Dicke model of 5 qubits

N = 5 qubits with Pauli matrices X, Y, Z couple to an untruncated mode through q = a + a† and y = ΣXᵢ/√N. In units of a's quantum,
H = a†a + ΣZᵢ + qy.
Enclose the ground energy E over all spin sectors, and ⟨q²⟩.

Bounds are rounded outwards (lower ones down, upper ones up), and product states' energies are rounded up. Gaps come from the printed numbers.

With |A|² = A†A, a†a = |a − a†|²/4 + q²/4 − 1/2, so the commuting coordinates x = (q, y) have the potential xᵀKx/4, with K = [1, 2; 2, 0]. The qubits' splitting is Δ = 2. If their total spin were an oscillator (Holstein–Primakoff), the squared frequencies would be the eigenvalues of diag(1, 2)(K + diag(0, 2)), so z² − 5z − 4 = 0 and z ≈ −0.702, 5.70. A negative root means that ⟨X⟩ = 0 is unstable at large N, so there is no estimate. A product state with ⟨X⟩ = 0.866, and each mode in its best Gaussian state, gives E ≤ −6.2499. Ritz's method on 486 permutation-symmetric states about ⟨X⟩ = 0 gives E ≤ −6.3152, a gain of C ≈ 0.0653.

From below, subtract |A|²/4 for one operator A on each mode and each qubit, as if the ground state were a Gaussian in x.
For a: A = (a − a†) + 0.68q + 1.28y. Its commutator leaves (0.68 − 1)/2 = −0.16.
For a qubit: A = −icY + 2.01(X − y/√5) + (0.73q + 1.54y)/√5. Its own X has the weight 2.01 + (1.54 − 2.01)/5 = 1.916, so c = 2/1.916 ≈ 1.04384 makes the commutator supply Z. In the sum over the group, Σ(X − y/√N)² = N − y² and its cross terms cancel, so the group costs 5(c² + 2.01²)/4 ≤ 6.4122.
Let W's rows be the linear forms in x that end each A. What is left of K is
K + diag(0, 2.01²) − WᵀW = [0.0047, 0.0054; 0.0054, 0.0301].
That is positive semidefinite, with the nonzero pivots 0.0047, 0.024, so E ≥ −0.16 − 6.4122 = −6.5722.

With more digits, and with parts of W left out:
restriction | lower bound | gap/C | time
no x in the mode's A (adiabatic) | −6.751 | 6.7 | 10 ms
W diagonal | −7.369 | 16 | 10 ms
no q in the qubits' A | −6.888 | 8.8 | 10 ms
no y in the mode's A | −6.734 | 6.4 | 10 ms
no restriction | −6.5447 | 3.5 | 10 ms

Re-optimized squares give H + 0.05q² ≥ −5.9481 and H − 0.05q² ≥ −7.5568. Subtracting E ≤ −6.3152 and dividing shows 7.342 ≤ ⟨q²⟩ ≤ 24.832 in the ground state, where a's vacuum has 1.

With one thing changed, and C taken afresh in each row:
change | product state's ⟨X⟩ | its energy | oscillator estimate | E | gap/C
mode–qubit couplings × 0.25 | 0 | −5.000000 | −5.021685 | [−5.021613, −5.021566] | 0.0022
× 0.5 | 0 | −5.0000 | −5.1010 | [−5.0990, −5.0975] | 0.015
× 0.75 | 0.458 | −5.034 | unstable | [−5.346, −5.304] | 0.16
× 1.5 | 0.975 | −11.805 | unstable | [−12.002, −11.817] | 15
× 2 | 0.992 | −20.3124 | unstable | [−20.4441, −20.3163] | 33
each N × 4 | 0.866 | −24.999 | unstable | [−25.294, −25.055] | 4.3
each N × 20 | 0.866 | −124.999 | unstable | [−125.294, −125.054] | 4.4